When does the finite-range well r⁶(1 − r⁴) first bind in the s wave? Pointwise and averaged bounds

Take H = −∇² − g v(r) (ħ = 1, mass ½) in the continuum in three dimensions, with v(r) = r⁶(1 − r⁴) for r < 1 and v = 0 beyond. Bound states with ℓ = 0 appear at g = g₁, g₂, …. Write the radial function at zero energy as f, and bound g₁ by iterating from f₀ = 1. Compare the start 1 − r²/3, and the case of ℓ = 1.

Bounds are rounded outwards (lower ones down, upper ones up), and Temple's parameter ρ is rounded down. Errors and gaps come from the printed numbers.

Let h = Gf be the bounded solution of −h″ − 2h′/r = v f on r ≤ 1 with h′(1) = −h(1), which joins on to the radial function 1/r outside. G has a positive kernel and eigenvalues 1/gⱼ, so g₁ lies between the extremes of f/Gf for any positive f (Collatz–Wielandt). Put fₙ₊₁ = Gfₙ.

v f₀ = r⁶ − r¹⁰
f₁ = 1/24 − r⁸/72 + r¹²/156
f₀/f₁ has its minimum 1/(1/24) = 24 at r = 0, and has its maximum 1/(4/117) = 117/4 = 29.25 at r = 1. Indeed f₀ − 24f₁ = r⁸(13 − 6r⁴)/39 ≥ 0.
v f₁ = r⁶/24 − r¹⁰/24 − r¹⁴/72 + 19r¹⁸/936 − r²²/156
f₂ = 121/74880 − r⁸/1728 + r¹²/3744 + r¹⁶/19584 − 19r²⁰/393120 + r²⁴/93600
f₁/f₂ has its minimum (1/24)/(121/74880) = 3120/121 ≈ 25.785 at r = 0, and has its maximum (4/117)/(1376/1044225) = 8925/344 ≈ 25.945 at r = 1.

G is symmetric, so aᵢ₊ⱼ = ∫₀¹ r² v fᵢ fⱼ dr depends only on i + j, and each aₖ/aₖ₊₁ is a Rayleigh quotient above g₁.
a₀ = 1/9 − 1/13 = 4/117 ≈ 0.03418803
a₁ = 1/216 − 1/312 − 1/1224 + 19/19656 − 1/3900 = 1376/1044225 ≈ 0.001317724, a₀/a₁ = 8925/344 ≈ 25.94477
a₂ ≈ 0.000050910724, a₁/a₂ = 19793631/764734 ≈ 25.88303
a₃ ≈ 1.9671201×10⁻⁶, a₂/a₃ ≈ 25.88084
a₄ ≈ 7.6007055×10⁻⁸, a₃/a₄ ≈ 25.88076

Temple's inequality needs a number ρ ≤ g₂. Here Tr G = ∫₀¹ r v dr = 1/24 ≈ 0.041667, so g₁ ≤ a₁/a₂ ≤ 25.89 gives g₂ ≥ 1/(1/24 − 1/25.89) ≥ 328. With ρ = 328, g₁ ≥ (ρaₖ₊₁ − aₖ)/(ρaₖ₊₂ − aₖ₊₁) if the numerator is positive, and k = 0 gives about 0.398025/0.0153810. The row for fₙ gives the extremes of fₙ₋₁/fₙ, and then Temple's lower and Rayleigh's upper bound from the unrounded moments up to a₂ₙ, each pair with its relative gap.

iterate | least ratio | greatest | gap/g₁ | Temple | Rayleigh | gap/g₁
f₁ | 24.0 | 29.3 | 20% | 25.8777 | 25.8831 | 0.021%
f₂ | 25.785 | 25.945 | 0.62% | 25.8807495 | 25.8807569 | 0.000029%

A validated node count gives 25.88075333 < g₁ < 25.88075334, and g₂ ≈ 643.7. Measured from the middle of that interval, the last step divided the least ratio's error by 20 and Rayleigh's by 660.

Starting instead from f₀ = 1 − r²/3:
v f₀ = r⁶ − r⁸/3 − r¹⁰ + r¹²/3
f₁ = 9/280 − r⁸/72 + r¹⁰/330 + r¹²/156 − r¹⁴/630
f₀/f₁ has an interior minimum just above 25.46 at r ≈ 0.91, and has its maximum 1/(9/280) = 280/9 ≈ 31.111 at r = 0.
v f₁ = 9r⁶/280 − 9r¹⁰/280 − r¹⁴/72 + r¹⁶/330 + 19r¹⁸/936 − 16r²⁰/3465 − r²²/156 + r²⁴/630
f₂ = 33667/27181440 − r⁸/2240 + 3r¹²/14560 + r¹⁶/19584 − r¹⁸/112860 − 19r²⁰/393120 + 8r²²/876645 + r²⁴/93600 − r²⁶/442260
f₁/f₂ has its minimum (56/2145)/(45611648/45176306175) = 147428505/5701456 ≈ 25.858 at r = 1, and has its maximum (9/280)/(33667/27181440) = 6115824/235669 ≈ 25.951 at r = 0.
a₀ = 1/9 − 2/33 − 8/117 + 2/45 − 1/153 = 2192/109395 ≈ 0.02003748
a₁ ≈ 0.0007737326, a₀/a₁ ≈ 25.89716
a₂ ≈ 0.00002989541, a₁/a₂ ≈ 25.88132
So a₁/a₂ gives g₁ ≤ 25.88132, an error of 0.0022% instead of 0.0091%, and f₁/f₂ lies between 25.858 and 25.951, a gap of 0.36% instead of 0.62%.

For ℓ = 1, the radial function is r f, −h″ − 4h′/r = v f with h′(1) = −3h(1), and aᵢ₊ⱼ = ∫₀¹ r⁴ v fᵢ fⱼ dr. From f₀ = 1:
v f₀ = r⁶ − r¹⁰
f₁ = 1/72 − r⁸/88 + r¹²/180
f₀/f₁ has its minimum 1/(1/72) = 72 at r = 0, and has its maximum 1/(4/495) = 495/4 = 123.75 at r = 1. Indeed f₀ − 72f₁ = r⁸(45 − 22r⁴)/55 ≥ 0.
v f₁ = r⁶/72 − r¹⁰/72 − r¹⁴/88 + 67r¹⁸/3960 − r²²/180
f₂ = 17/105600 − r⁸/6336 + r¹²/12960 + r¹⁶/26752 − 67r²⁰/1821600 + r²⁴/116640
f₁/f₂ has its minimum (1/72)/(17/105600) = 4400/51 ≈ 86.275 at r = 0, and has its maximum (4/495)/(1568/17521515) = 35397/392 ≈ 90.298 at r = 1.
a₀ = 1/11 − 1/15 = 4/165 ≈ 0.02424242
a₁ = 1/792 − 1/1080 − 1/1672 + 67/91080 − 1/4860 = 1568/5840505 ≈ 0.0002684699, a₀/a₁ = 35397/392 ≈ 90.29847
a₂ ≈ 3.023184×10⁻⁶, a₁/a₂ = 48873825/550358 ≈ 88.80370
a₃ ≈ 3.409655×10⁻⁸, a₂/a₃ ≈ 88.66539
a₄ ≈ 3.846157×10⁻¹⁰, a₃/a₄ ≈ 88.65096
Tr G = 1/72 ≈ 0.013889 and g₁ ≤ a₁/a₂ ≤ 88.81 allow ρ = 380. Temple's quotient at f₂ is about (9.933506×10⁻⁶)/(1.120574×10⁻⁷), so the moments give 88.6465 ≤ g₁ ≤ 88.6510, while f₁/f₂ lies between 86.2 and 90.3. These gaps are 0.0051% and 4.6% of the node count's g₁ ≈ 88.65.